Casimir inequalities for a spin-(1, ½, ½, ½) Heisenberg strip with four sites, one square and two pentagons per cell

Each cell n ∈ ℤ has spins aₙ, bₙ, cₙ and dₙ of lengths 1, ½, ½ and ½ (ħ = 1), and

H = Σₙ [aₙ·bₙ + aₙ·dₙ + bₙ·cₙ + bₙ·aₙ₊₁ + cₙ·dₙ + dₙ·bₙ₊₁].

Bound the ground-state energy per cell, e, in exact rationals by adding angular momenta.

Bounds and percentage ranges are rounded outwards (lower ends down, upper ends up), but a fraction's decimal after ≈ is rounded to the nearest. The gap and percentages come from the printed bounds.

Averaged over n, let x = ⟨aₙ·bₙ⟩, y = ⟨aₙ·dₙ⟩, z = ⟨bₙ·cₙ⟩, u = ⟨bₙ·aₙ₊₁⟩, v = ⟨cₙ·dₙ⟩ and w = ⟨dₙ·bₙ₊₁⟩, so that e = x + y + z + u + v + w. A block here is two groups of spins, with one coupling inside each and one between them. The pairs in a group of total length A add up to [A(A + 1) − Σs(s + 1)]/2, and groups of lengths A ≥ B have a scalar product in [−B(A + 1), AB]. A block's lowest level is a linear inequality on the means, and a linear program combines these.

Single bonds give x ≥ −1, y ≥ −1, z ≥ −3/4, u ≥ −1, v ≥ −3/4 and w ≥ −3/4, so e ≥ −1 − 1 − 3/4 − 1 − 3/4 − 3/4 = −21/4 = −5.25.

Blocks of three spins:
- b₁·(a₁ + c₁) ≥ −½×(3/2 + 1), so x + z ≥ −5/4 (the last optimum had −7/4).
- b₁·(a₁ + a₂) ≥ −½×(2 + 1), so x + u ≥ −3/2 (was −2).
- d₁·(a₁ + c₁) ≥ −½×(3/2 + 1), so y + v ≥ −5/4 (was −7/4).
- d₁·(a₁ + b₂) ≥ −½×(3/2 + 1), so y + w ≥ −5/4 (was −7/4).
- b₁·(c₁ + a₂) ≥ −½×(3/2 + 1), so z + u ≥ −5/4 (was −7/4).
- d₁·(c₁ + b₂) ≥ −½×(1 + 1), so v + w ≥ −1 (was −3/2).
Then e = (1/2)(x + z) + (1/2)(x + u) + (1/2)(y + v) + (1/2)(y + w) + (1/2)(z + u) + (1/2)(v + w) ≥ −5/8 − 3/4 − 5/8 − 5/8 − 5/8 − 1/2 = −15/4 = −3.75. An optimal point is x = −3/4, y = −3/4, z = −1/2, u = −3/4, v = −1/2, w = −1/2.

Blocks of four spins:
- b₁·(a₁ + c₁ + a₂) ≥ −½×(5/2 + 1), so x + z + u ≥ −7/4 (was −2).
- d₁·(a₁ + c₁ + b₂) ≥ −½×(2 + 1), so y + v + w ≥ −3/2 (was −7/4).
Then e = (x + z + u) + (y + v + w) ≥ −7/4 − 3/2 = −13/4 = −3.25. An optimal point is x = −1/2, y = −1/2, z = −1/4, u = −1, v = −3/4, w = −1/4. Such blocks of five or six gain nothing in x, y, z, u, v and w alone.

All two-group blocks of up to six among seven consecutive spins (ordered a₁, b₁, c₁, d₁, a₂, …), with 24 unknowns, give e ≥ −3.0175 from 22 inequalities, a separate certificate that is not printed.

From above, take products of blocks in which two groups at full length are coupled to their least total spin. The projection theorem gives the moments, and a bond between blocks has their product. Periods of 1 and 2 cells were searched.
- Single spins, repeated every cell: point a₁, c₁ up and b₁, d₁ down. Then x = −1/2, y = −1/2, z = −1/4, u = −1/2, v = −1/4 and w = 1/4, so e ≤ −7/4 = −1.75.
- Pairs, repeated every cell: couple a₁ with d₁ to total spin ½, pointing up, so that ⟨a₁·d₁⟩ = −1, ⟨aᶻ₁⟩ = 2/3 and ⟨dᶻ₁⟩ = −1/6; point c₁ up and b₁ down. Then x = −1/3, y = −1, z = −1/4, u = −1/3, v = −1/12 and w = 1/12, so e ≤ −23/12 ≈ −1.9167.
- Up to five spins, repeated every cell: couple a₁ + c₁ (spin 3/2) with b₁ + d₁ (spin 1) to total spin ½, pointing up, so that, for example, ⟨a₁·b₁⟩ = −5/6, ⟨b₁·c₁⟩ = −5/12, ⟨aᶻ₁⟩ = 5/9, ⟨cᶻ₁⟩ = 5/18 and ⟨bᶻ₁⟩ = −1/6. Then x = −5/6, y = −5/6, z = −5/12, u = −5/54, v = −5/12 and w = 1/36, so e ≤ −277/108 ≈ −2.5648.

Numerically, locally translation-invariant density matrices on 10 spins certify e ≥ −2.843 (1 s for the best cluster tried), and a matrix-product state of bond dimension 32 certifies e ≤ −2.807 (1 s). The gap between the rational bounds −3.0175 (from all two-group blocks) and −277/108 is 0.453, about 16% of |e| ≈ 2.807. By the numerical bounds, the rational lower bound's own error is 38 to 47% of that gap.

The matrix-product state has x = −0.639, y = −0.779, z = −0.367, u = −0.576, v = −0.438 and w = −0.009 (uncertified). Its excess over −13/4 is the sum of each inequality's slack times its multiplier:

inequality | slack | multiplier | product
x + z + u ≥ −7/4 | 0.168 | 1 | 0.168
y + v + w ≥ −3/2 | 0.274 | 1 | 0.274

These products, from the rounded means, add up to 0.442.

With coupling J on the w bonds, e = x + y + z + u + v + Jw. Keep to coupled pairs. Other blocks then matter too:
- b₂·(d₁ + a₂ + c₂ + a₃) ≥ −½×(3 + 1), so x + z + u + w ≥ −2.

J | optimal x, y, z, u, v, w | e ≥
0 to 2 | −1/2, −1/2, −1/4, −1, −3/4, −1/4 | −3 − (1/4)J
2 to 4 | −1/2, −1/2, −1/4, −1/2, −1/4, −3/4 | −2 − (3/4)J